Weighted cluster bounds for the spinless t–V model on a two-dimensional net with triangles, 8-rings and three sites per cell at n = 1/2

Spinless fermions move on an infinite two-dimensional lattice with sites A, B and C in each cell. Each cell's bonds, with the far end's cell offset in brackets, are of three types:
  α: A–B, B–A(1,1)
  β: B–C, C–B(0,1)
  γ: A–A(1,1)
Coordination numbers are 4 for A and B, and 2 for C.

  H = Σ_bonds [−t T_ij + V q_i q_j],

with T_ij = c†_i c_j + h.c. and q_i = n_i − ½. Here t = 1 and V = 1.5. There are n = 1/2 fermions per site, or 3/2 per cell, and e is the ground-state energy per site. How well do clusters of 2 to 14 sites bound e from below?

Bounds are rounded outwards (lower ones down, upper ones up), and a tiny safety margin can shift even round values. Unless stated otherwise, gaps and percentages come from the printed numbers.

Single bonds. First write H as a sum of two-site operators h.
  α, 2 per cell (1 = A, 2 = B): h = −T_12 + 1.5 q_1 q_2. With N = 0 to 2 fermions the lowest levels are 0.375, −1.375 and 0.375.
  β, 2 per cell (1 = B, 2 = C): the same h as α.
  γ, 1 per cell (1 = A, 2 = A): the same h as α.
The minima add, so e ≥ [2 × (−1.375) + 2 × (−1.375) − 1.375]/3 ≥ −2.2917.

Upper bounds come from trial states. Uncorrelated sites, filled at random, have energy 0. A Hartree–Fock state in a doubled cell (densities that differ by up to 0.38 on equivalent sites) gives e ≤ −0.9260. Separate strips holding 14/15 of the bonds, in matrix-product states of bond dimension 120, give e ≤ −0.9116. A gap is the distance from a lower bound to −0.9260, relative to the energy 0.9260 gained over the uncorrelated sites.

Anderson's clusters. Averaging a ground state over the lattice's symmetries keeps its energy and gives equivalent terms equal means. So if a cluster operator h has the same total coefficient, for each type of term, as one cell of H − μ Σ q_i, then 3e = ⟨h⟩, which is at least the lowest level λ of h over all sectors of particle number. Each bound has its own best μ, and a cluster's means refer to a mixture of the lowest states of h with the right density. Several clusters (I, II, …) may share h, and then their λ add. In equal sharing, each of them counts once for every symmetric copy that it has per cell. The table gives the lower bound on e when each total is shared equally, and when the shares are optimized. Sites are named by position, so B10 is site B of cell (1,0).
row | sites | shape | bonds | largest sector | equal weights | optimized | gap | seconds
(a) | A00 B00 A11; A00 B00 C00 | triangle; path | 2α 1γ; 1α 1β | 3 | −1.5541 | −1.4786 | 60% | <0.1
(b) | A00 B00 A11; B00 C00 B01 | triangle; path | 2α 1γ; 2β | 3 | −1.3628 | −1.3002 | 40% | <0.1
(c) | A00 B00 C00 A11 | triangle, one dangling site | 2α 1β 1γ | 6 | −1.4366 | −1.4366 | 55% | <0.1
(d) | C00 A01 B01 C01 A12 | triangle, two dangling sites | 2α 2β 1γ | 10 | −1.1745 | −1.1745 | 27% | <0.1
(e) | A00 B00 C00 A11 B11 A22 | two triangles, one dangling site | 4α 1β 2γ | 20 | −1.4590 | −1.3085 | 41% | 0.1
(f) | B00 C00 A01 B01 C01 A12 | triangle, three dangling sites | 2α 3β 1γ | 20 | −1.2657 | −1.1745 | 27% | 0.1
(g) | A00 B00 C00 A11 B11 C11 A22 | two triangles, two dangling sites | 4α 2β 2γ | 35 | −1.3083 | −1.3059 | 41% | <0.1
(h) | A00 B00 C10 A11 B11 C11 A22 | two triangles, two dangling sites | 4α 2β 2γ | 35 | −1.1661 | −1.0450 | 13% | 0.2
(i) | A00 B00 C10 A11 B11 A22 B22 A33 | three triangles, one dangling site | 6α 1β 3γ | 70 | −1.4528 | −1.3043 | 41% | 0.2
(j) | A00 B00 B10 C10 A11 B11 C11 A22 | two triangles, three dangling sites | 4α 3β 2γ | 70 | −1.2289 | −1.0429 | 13% | 0.4
(k) | A00 B00 C10 A11 B11 C11 A22 B22 A33 | three triangles, two dangling sites | 6α 2β 3γ | 126 | −1.1646 | −1.0327 | 12% | 0.3
(l) | A00 B00 C10 A11 B11 A22 B22 A33 B33 A44 | four triangles, one dangling site | 8α 1β 4γ | 252 | −1.4679 | −1.2916 | 39% | 1
(m) | A00 B00 B10 C10 A11 B11 C11 A22 B22 A33 | three triangles, three dangling sites | 6α 3β 3γ | 252 | −1.2145 | −1.0324 | 11% | 0.9
(n) | A00 B00 C00 A01 B01 A11 B11 C11 A12 B12 A22 A23 | four triangles, 8-ring | 8α 4β 4γ | 924 | −1.1568 | −1.1292 | 22% | 0.8
(o) | A00 B00 B10 C10 A11 B11 C11 A22 B22 A33 B33 A44 | four triangles, three dangling sites | 8α 3β 4γ | 924 | −1.2229 | −1.0245 | 11% | 6
(p) | A00 B00 C00 A01 B01 A11 B11 C11 A12 B12 A22 B22 A23 A33 | five triangles, 8-ring | 10α 4β 5γ | 3432 | −1.1597 | −1.1120 | 20% | 17
(q) | A00 B00 A11 B11 B21 C21 A22 B22 C22 A33 B33 A44 B44 A55 | five triangles, three dangling sites | 10α 3β 5γ | 3432 | −1.2316 | −1.0220 | 10% | 9
With equal weights (c), (e), (f), (g), (i), (j), (l), (m), (o), (p) and (q) each lose to some smaller cluster. Optimized, (h) with 7 sites beats every equal-weight row. At equal size, optimized (f) beats (e), (j) beats (i), (m) beats (l), (o) beats (n) and (q) beats (p) despite having fewer bonds.

Number the sites as listed, from 1. Row (a) has bonds α 12 23, γ 13 in I and α 12, β 23 in II. Its optimized weights, at μ = 1.76, round to
  h on I = −1.09(T_12 + T_23)/2 − T_13 + 3.24(q_1 q_2 + q_2 q_3)/2 + 1.5 q_1 q_3 − 1.9(q_1 + q_3)/2 − 0.32 q_2.
  h on II = −0.91 T_12 − 2 T_23 − 0.24 q_1 q_2 + 3 q_2 q_3 + 0.14 q_1 − 1.44 q_2 − 1.76 q_3.
With 0, 1, 2, … fermions the lowest levels are about 2.29, −1.530, −1.535, 0.07 on I; 2.22, −2.902, −2.905, −0.84 on II. The proved minima give e ≥ [−1.5351 − 2.9052]/3 = −1.4801. A separate certificate, not shown, has less rounded coefficients, and its own minima over all particle numbers give −1.4786.

Row (b) has bonds α 12 23, γ 13 in I and β 12 23 in II. Its optimized weights, at μ = 1.72, round to
  h on I = −2(T_12 + T_23)/2 − T_13 + 3(q_1 q_2 + q_2 q_3)/2 + 1.5 q_1 q_3 − 1.72(q_1 + q_3)/2 − 1.07 q_2.
  h on II = −2(T_12 + T_23)/2 + 3(q_1 q_2 + q_2 q_3)/2 − 0.65(q_1 + q_3)/2 − 1.72 q_2.
The levels are about 2.52, −1.913, −1.910, −0.27 on I; 1.93, −1.987, −1.988, −0.44 on II. The proved minima give e ≥ [−1.9134 − 1.9881]/3 = −1.3005. A separate certificate with less rounded coefficients gives −1.3002.

Row (f) has bonds α 34 46, β 12 24 45, γ 36. Its optimized weights, at μ = −0.17, round to
  h = −2(T_34 + T_46)/2 − T_24 − T_45 − T_36 + 3(q_3 q_4 + q_4 q_6)/2 + 1.5 q_2 q_4 + 1.5 q_4 q_5 + 1.5 q_3 q_6 + 0.17(q_3 + q_6)/2 + 0.17 q_4 + 0.08 q_2 + 0.09 q_5.
The levels are about 1.62, −2.76, −3.524, −3.524, −3.523, −2.16, 2.13. The proved minimum gives e ≥ −3.5244/3 = −1.1748. A separate certificate with less rounded coefficients gives −1.1745.

Row (k) has bonds α 12 24 45 57 78 89, β 35 56, γ 14 47 79. In its certificate, at μ = −0.03, h is the sum over rows of the coefficient times the average of the operators.
operators | equal share | mean at equal shares (uncertified) | optimized coefficient, rounded
T_ij on α bonds, total −2:
  T_12, T_89 | 1/3 | 0.62 | −0.09
  T_24, T_78 | 1/3 | 0.64 | −0.32
  T_45, T_57 | 1/3 | 0.13 | −1.59
T_ij on γ bonds, total −1:
  T_14, T_79 | 2/3 | 0.63 | −0.52
  T_47 | 1/3 | 0.28 | −0.48
q_i q_j on α bonds, total 3:
  q_1 q_2, q_8 q_9 | 1/3 | −0.06 | 0.3
  q_2 q_4, q_7 q_8 | 1/3 | −0.09 | 0.54
  q_4 q_5, q_5 q_7 | 1/3 | −0.01 | 2.16
q_i q_j on γ bonds, total 1.5:
  q_1 q_4, q_7 q_9 | 2/3 | −0.09 | 0.56
  q_4 q_7 | 1/3 | −0.04 | 0.94
q_i on A, total 0.03:
  q_1, q_9 | 1/2 | −0.19 | −0.12
  q_4, q_7 | 1/2 | −0.09 | 0.15
q_i on B, total 0.03:
  q_2, q_8 | 2/3 | −0.19 | −0.03
  q_5 | 1/3 | −0.11 | 0.06
The terms that leave no choice add −2(T_35 + T_56)/2 + 3(q_3 q_5 + q_5 q_6)/2 + 0.03(q_3 + q_6)/2.
The levels are about 1.83, −1.96, −2.74, −3.092, −3.099, −3.098, −3.084, −2.93, −1.83, 1.92. The proved minimum gives e ≥ −3.0988/3 ≥ −1.0330. A separate certificate with less rounded coefficients gives −1.0327. Equal weights let ⟨T_24⟩ exceed ⟨T_45⟩ by 0.51, and the optimum brings both to about 0.30.

Reweighting (k) gains 0.1319, or 55% of its gap at equal weights. By the unrounded bounds of separate runs, reweighting only T_ij gives 92% of that gain, only q_i q_j gives 36% and only q_i gives 5%. Reweighting all but T_ij gives 54%, all but q_i q_j gives 93% and all but q_i gives 98%.

The gap 0.1067 of (k) splits among the terms of H by the difference of their uncertified means:
term | coefficient per site | mean in the bound | in the best trial state | part of the gap
T_ij on α bonds | −2/3 | 0.30428 | 0.35718 | −0.0353
T_ij on β bonds | −2/3 | 0.60661 | 0.53944 | 0.0448
T_ij on γ bonds | −1/3 | 0.59522 | 0.50909 | 0.0287
q_i q_j on α bonds | 1 | −0.03765 | −0.03099 | 0.0067
q_i q_j on β bonds | 1 | −0.13471 | −0.09366 | 0.0411
q_i q_j on γ bonds | 0.5 | −0.10914 | −0.06796 | 0.0206
These approximate parts add up to 0.1066.

Result: −1.0220 ≤ e ≤ −0.9260, a gap of 10%. The lower bound comes from row (q), by a separate certificate that is not shown.